A one-dimensional cluster ABCD with contact forces

The real line holds one particle A of mass 5, one particle B of mass 2, one particle C of mass 2 and one particle D of mass 2. H = Σpᵢ²/2mᵢ + Σgᵢⱼδ(xᵢ − xⱼ) over six pairs (ħ = 1), where g(AB) = −1, g(AC) = 1, g(AD) = 0, g(BC) = 1, g(BD) = −1 and g(CD) = −2. Is ABCD stable, and where is the bottom E of its spectrum?

Decimal bounds, including those on the binding energy, are rounded outwards (lower ones down, upper ones up). Percentages come from the printed bounds.

A pair of reduced mass μ has the cusp exp(−κ|x|), with κ = −μg: κ(AB) = 1 × 10/7 = 10/7, κ(AC) = −1 × 10/7 = −10/7, κ(AD) = 0 × 10/7 = 0, κ(BC) = −1 × 1 = −1, κ(BD) = 1 × 1 = 1 and κ(CD) = 2 × 1 = 2. So AB is bound at −½ × 10/7 × 1 = −5/7, BD is bound at −½ × 1 × 1 = −1/2 and CD is bound at −½ × 2 × 2 = −2.

Hall–Post: the internal kinetic energy is the sum of the pairs' relative ones with weights (mᵢ + mⱼ)/11, and each weight divides that pair's energy. Dropping the AC and BC repulsion leaves E ≥ −(5/7)/(7/11) − (1/2)/(4/11) − 2/(4/11) = −3135/392 ≥ −7.9975.

Barta: E is at least the least Hψ/ψ of any positive ψ. The product ψ of the six cusps cancels every δ, and decays in each gap at the rate a = Σκ of the pairs spanning it. With vᵢ = −∂ᵢ ln ψ/mᵢ, the twelve orderings up to reflection have
ordering | a | v | Hψ/ψ = −Σ½mv²
ABCD | 0, −10/7, 3 | 0, 5/7, −31/14, 3/2 | −751/98
ABDC | 0, −10/7, −3/7 | 0, 5/7, −1/2, −3/14 | −79/98
ACBD | 0, 17/7, 3 | 0, −17/14, −2/7, 3/2 | −373/98
ACDB | 0, 17/7, 10/7 | 0, −17/14, 1/2, 5/7 | −219/98
ADBC | 0, 3, −3/7 | 0, −3/2, 12/7, −3/14 | −513/98
ADCB | 0, 3, 10/7 | 0, −3/2, 11/14, 5/7 | −331/98
BACD | 10/7, −10/7, 3 | −5/7, 4/7, −31/14, 3/2 | −831/98
BADC | 10/7, −10/7, −3/7 | −5/7, 4/7, −1/2, −3/14 | −159/98
BCAD | 10/7, 3, 3 | −5/7, −11/14, 0, 3/2 | −331/98
BDAC | 10/7, 17/7, −3/7 | −5/7, −1/2, 4/7, −3/14 | −159/98
CABD | −3/7, 17/7, 3 | 3/14, −4/7, −2/7, 3/2 | −313/98
CBAD | −3/7, 3, 3 | 3/14, −12/7, 0, 3/2 | −513/98
The least value, in BACD, proves E ≥ −831/98 ≥ −8.4796. The rate between AB and CD is −10/7, so ψ is not normalizable and is no trial state.

The v need not be a gradient. Squaring ∂ᵢ + mᵢvᵢ proves E ≥ −max Σ½mv² whenever the separation speeds of two neighbours, before and after their exchange, add up to at least −2g: 2 for AB, −2 for AC, 0 for AD, −2 for BC, 2 for BD and 4 for CD. The optimum rounds to this, with v reversed and negated in mirror images.
ordering | v | Σ½mv²
ABCD | −0.27, 0.68, −1.09, 1.1 | 3.04275
ABDC | −0.53, 0.14, −0.32, 1.49 | 3.04435
ACBD | −0.03, −0.61, −0.62, 1.31 | 2.47485
ACDB | −0.15, −1.18, 0.69, 0.88 | 2.69915
ADBC | −0.03, −1.2, 1.26, 0 | 3.02985
ADCB | −0.11, −1.19, 1.01, 0.48 | 2.69685
BACD | −0.75, 0.3, −1.06, 1.06 | 3.0347
BADC | −0.97, 0.36, −0.91, 0.97 | 3.0339
BCAD | −0.25, −0.2, −0.27, 1.13 | 1.56165
BDAC | −1.21, −0.56, 0.71, 0 | 3.03795
CABD | 0, −0.61, 0.1, 1.45 | 3.04275
CBAD | 0, −1.26, 0.03, 1.2 | 3.02985
In ABCD, for instance, AB has 0.95 + 1.05 = 2 with BACD, BC has −1.77 − 0.01 = −1.78 with ACBD and CD has 2.19 + 1.81 = 4 with ABDC. Hence E ≥ −3.04435.

For an upper bound, let the rate in a gap depend freely on the two groups that it separates: a = 1.4 for A–BCD, 1.4 for B–ACD, 2 for C–ABD, 2 for D–ABC, 0.01 for AB–CD, 3.4 for AC–BD and 3.9 for AD–BC.
ordering | probability, rounded to sum to 1 | v | Σ½mv² | contacts Σga
ABCD | 0.2486 | −0.28, 0.695, −0.995, 1 | 2.669 | −1.4 + 0.01 − 4 = −5.39
ABDC | 0.2486 | −0.28, 0.695, −0.995, 1 | 2.669 | −1.4 − 0.01 − 4 = −5.41
ACBD | 0.0007 | −0.28, −1, 0.7, 1 | 2.686 | 1.4 + 3.4 − 2 = 2.8
ACDB | 0.0011 | −0.28, −1, 1, 0.7 | 2.686 | 1.4 − 6.8 − 1.4 = −6.8
ADBC | 0.0006 | −0.28, −1.25, 0.95, 1 | 3.661 | −3.9 + 2 = −1.9
ADCB | 0.0009 | −0.28, −1.25, 1.25, 0.7 | 3.811 | −7.8 + 1.4 = −6.4
BACD | 0.2486 | −0.7, 0.278, −0.995, 1 | 2.673 | −1.4 + 0.01 − 4 = −5.39
BADC | 0.2486 | −0.7, 0.278, −0.995, 1 | 2.673 | −1.4 − 4 = −5.4
BCAD | 0.0006 | −0.7, −1.25, 0.38, 1 | 3.414 | 1.4 + 3.9 = 5.3
BDAC | 0.0007 | −0.7, −1, 0.28, 1 | 2.686 | −1.4 + 2 = 0.6
CABD | 0.0005 | −1, −0.28, 0.7, 1 | 2.686 | 2 − 3.4 − 2 = −3.4
CBAD | 0.0005 | −1, −0.95, 0.38, 1 | 3.264 | 2 − 3.9 = −1.9
The unrounded entries give E ≤ −2.7042, and sums of 3, 8 and 24 such functions give −2.7129, −2.7131 and −2.7141 (0.80 s).

Against E ≤ −19/7, the energy of separated fragments, relative gaps are 195% for Hall–Post, 212% for Barta and 12% for the unrounded v, whose bound is −3.0372 (30 ms). Dropping the AC repulsion lowers that to −3.048. Dropping the BC repulsion lowers that to −3.250.

The same bound on the fragments gives thresholds of −19/7 for AB + CD, at least −2.2365 for A + BCD, at least −2.0001 for B + ACD, at least −1.3444 for C + ABD, at least −0.7143 for D + ABC, −1/2 for AC + BD and 0 for AD + BC. The upper bound is not below the value for AB + CD, so stability is left open, but the binding energy cannot exceed 0.3230.